A correlation in the Ising antiferromagnet on a three-dimensional net with coordination 3 and 5

The infinite net has sites A and B in each cell (x,y,z). The bonds are A–B, A–B(1,0,0), A–B(0,0,−1), B–B(0,1,0) and their translates, where a bare letter means cell 0. Each site has a spin + or −, and δᵢⱼ is 1 for equal spins and 0 otherwise. The Boltzmann weight has a factor (2/3)^δᵢⱼ for each bond. Up to a shift of the energy's zero, that is H = −ΣJσᵢσⱼ with βJ = −0.203. Bound ⟨δᵢⱼ⟩ on sites A and B(0,0,−1), averaged over the lattice's symmetries, in any periodic Gibbs state.

Bounds are rounded outwards (lower ones down, upper ones up), and the gaps between them come from the printed numbers.

Averaging over lattice symmetries and reversing all spins keeps a state Gibbs. In a Gibbs state any finite set of free sites has Boltzmann probabilities given its boundary (the Dobrushin–Lanford–Ruelle equations), but the boundary's distribution is unknown. So any quantity's average lies between its least and greatest conditional mean, and terms that average to zero by symmetry may be added to it first. The tables give these conditional means, with one boundary state for each distinct row of means, and in each ⟨X⟩ is the wanted average.

Let site 0 = A be free, with the boundary 1 = B, 2 = B(1,0,0), 3 = B(0,0,−1). Take X = (δ₀₁ + δ₀₂ + δ₀₃)/3.
boundary | odds +:− | X
+++ | 8:27 | 8/35
++− | 2:3 | 7/15
X is least at +++, so ⟨X⟩ ≥ 8/35. X is greatest at ++−, so ⟨X⟩ ≤ 7/15.

Let sites 0 = B(0,0,−1) and 1 = A be free, with the boundary 2 = A(0,0,−1), 3 = A(−1,0,−1), 4 = B(0,1,−1), 5 = B(0,−1,−1), 6 = B, 7 = B(1,0,0). Take X = δ₀₁, Y = (δ₀₂ + δ₀₃ + δ₁₆ + δ₁₇)/4 and V = (δ₀₂ + δ₀₃)/2. By symmetry ⟨X⟩ = ⟨Y⟩ and ⟨X⟩ = ⟨V⟩.
boundary | odds ++:+−:−+:−− | X | Y | V | X + (14/13)(X − Y) − (1/3)(X − V) | X − (5/9)(X − Y) + (1/7)(X − V)
++++++ | 64:216:486:729 | 61/115 | 83/299 | 56/299 | 0.688 | 0.439
+++++− | 32:48:243:162 | 2/5 | 129/388 | 16/97 | 0.394 | 0.396
++++−− | 96:64:729:216 | 24/85 | 44/221 | 32/221 | 0.326 | 0.256
+++−++ | 16:54:54:81 | 97/205 | 14/41 | 14/41 | 0.571 | 0.419
+++−+− | 8:12:27:18 | 2/5 | 21/52 | 4/13 | 0.365 | 0.415
+++−−− | 24:16:81:24 | 48/145 | 8/29 | 8/29 | 0.372 | 0.308
++−−++ | 8:27:12:18 | 2/5 | 11/26 | 7/13 | 0.421 | 0.393
++−−+− | 2:3:3:2 | 2/5 | 1/2 | 1/2 | 127/390 | 139/315
++−−−− | 18:12:27:8 | 2/5 | 5/13 | 6/13 | 0.437 | 0.383
+−++++ | 16:54:54:81 | 97/205 | 69/164 | 1/2 | 0.539 | 0.440
+−++−− | 24:16:81:24 | 48/145 | 45/116 | 1/2 | 0.326 | 0.339
+−+−++ | 8:27:12:18 | 2/5 | 21/52 | 1/2 | 0.429 | 0.388
X + (14/13)(X − Y) − (1/3)(X − V) is least at ++−−+−, so ⟨X⟩ ≥ 127/390. X − (5/9)(X − Y) + (1/7)(X − V) is greatest at ++−−+−, so ⟨X⟩ ≤ 139/315.

Let sites 0 = A, 1 = B and 2 = A(0,0,1) be free, with the boundary 3 = B(1,0,0), 4 = B(0,0,−1), 5 = A(−1,0,0), 6 = B(0,1,0), 7 = B(0,−1,0), 8 = B(0,0,1), 9 = B(1,0,1). Take X = (δ₀₁ + δ₁₂)/2, Y = (δ₀₃ + δ₀₄ + δ₁₅ + δ₂₈ + δ₂₉)/5, V = δ₀₂ and W = (δ₀₅ + δ₂₅)/2. By symmetry ⟨X⟩ = ⟨Y⟩ and ⟨V⟩ = ⟨W⟩.
boundary | X | Y | V | W | X + (4/7)(X − Y) − (1/21)(V − W) | X − (2/7)(X − Y) − (1/10)(V − W)
+++++++ | 0.493 | 262/775 | 0.557 | 0.351 | 0.572 | 0.428
++++++− | 0.4523 | 0.3938 | 272/545 | 0.4523 | 0.484 | 0.431
+++++−− | 29/70 | 52/175 | 78/175 | 0.547 | 0.486 | 0.391
++++−++ | 218/515 | 0.350 | 299/515 | 164/515 | 0.453 | 0.376
++++−+− | 67/160 | 167/400 | 41/80 | 67/160 | 0.415 | 0.409
++++−−− | 29/70 | 58/175 | 78/175 | 181/350 | 0.465 | 0.398
+++−−++ | 128/365 | 0.3622 | 221/365 | 104/365 | 0.3288 | 0.322
+++−−+− | 21/55 | 122/275 | 29/55 | 21/55 | 0.340 | 0.385
+++−−−− | 29/70 | 13/35 | 78/175 | 169/350 | 0.441 | 0.406
++−++++ | 218/515 | 0.3596 | 299/515 | 351/515 | 0.465 | 0.415
++−+++− | 67/160 | 177/400 | 41/80 | 93/160 | 0.408 | 0.43241
++−+−++ | 128/365 | 0.294 | 221/365 | 261/365 | 0.388 | 0.345
++−+−+− | 21/55 | 107/275 | 29/55 | 34/55 | 0.382 | 0.393
++−−−++ | 264/895 | 0.243 | 559/895 | 663/895 | 0.330 | 0.292
++−−−+− | 139/395 | 0.3458 | 213/395 | 256/395 | 0.361 | 0.361
+−++++− | 2/5 | 78/175 | 13/25 | 97/175 | 0.376 | 0.416
+−++−+− | 2/5 | 12/25 | 13/25 | 13/25 | 0.354 | 0.423
+−+−−+− | 2/5 | 13/25 | 13/25 | 12/25 | 0.330 | 0.430
X + (4/7)(X − Y) − (1/21)(V − W) is least at +++−−++, so ⟨X⟩ ≥ 0.3288. X − (2/7)(X − Y) − (1/10)(V − W) is greatest at ++−+++−, so ⟨X⟩ ≤ 0.4325.

Using every such identity gives a linear program for the boundary states' probabilities. Each row below adds one set of free sites, which replaces any that it contains. Gaps are relative to |⟨δᵢⱼ⟩ − 1/2|, the distance from random states, which is 0.106 at the last row's midpoint.
region added | unknowns | ⟨δᵢⱼ⟩ ≥ | ⟨δᵢⱼ⟩ ≤ | gap | time
each single site | 8 | 0.228 | 0.467 | 225% | 0.01 s
B(0,0,−1), A | 16 | 0.326 | 0.441 | 108% | <0.01 s
B, B(0,1,0) | 42 | 0.333 | 0.437 | 98% | 0.02 s
A, B, A(0,0,1) | 56 | 0.337 | 0.426 | 84% | 0.03 s
B(0,0,−1), A, B | 144 | 0.363 | 0.420 | 54% | 0.08 s
A, A(1,0,0), B(1,0,0), A(1,0,1) | 140 | 0.363 | 0.419 | 53% | 0.08 s
A, B, B(1,0,0), A(0,0,1), A(1,0,1) | 228 | 0.371 | 0.415 | 42% | 0.5 s
A, B, A(1,0,0), B(1,0,0), A(0,0,1), A(1,0,1) | 666 | 0.377 | 0.412 | 33% | 3 s
A, A(1,0,0), B(1,0,0), A(0,0,1), A(1,0,1), B(1,0,1), A(1,0,2) | 698 | 0.377 | 0.411 | 32% | 5 s

In row 7, the range is [0.314, 0.435] from one region and its own symmetries alone, the same with identities between single sites and [0.371, 0.415] with those between pairs. With the weight (2/3)^(δᵢⱼ) changed to w^(δᵢⱼ), row 7 gives [0.047, 0.357] at w = 1/3, [0.204, 0.381] at w = 1/2, [0.440, 0.448] at w = 4/5 and [0.465, 0.468] at w = 7/8.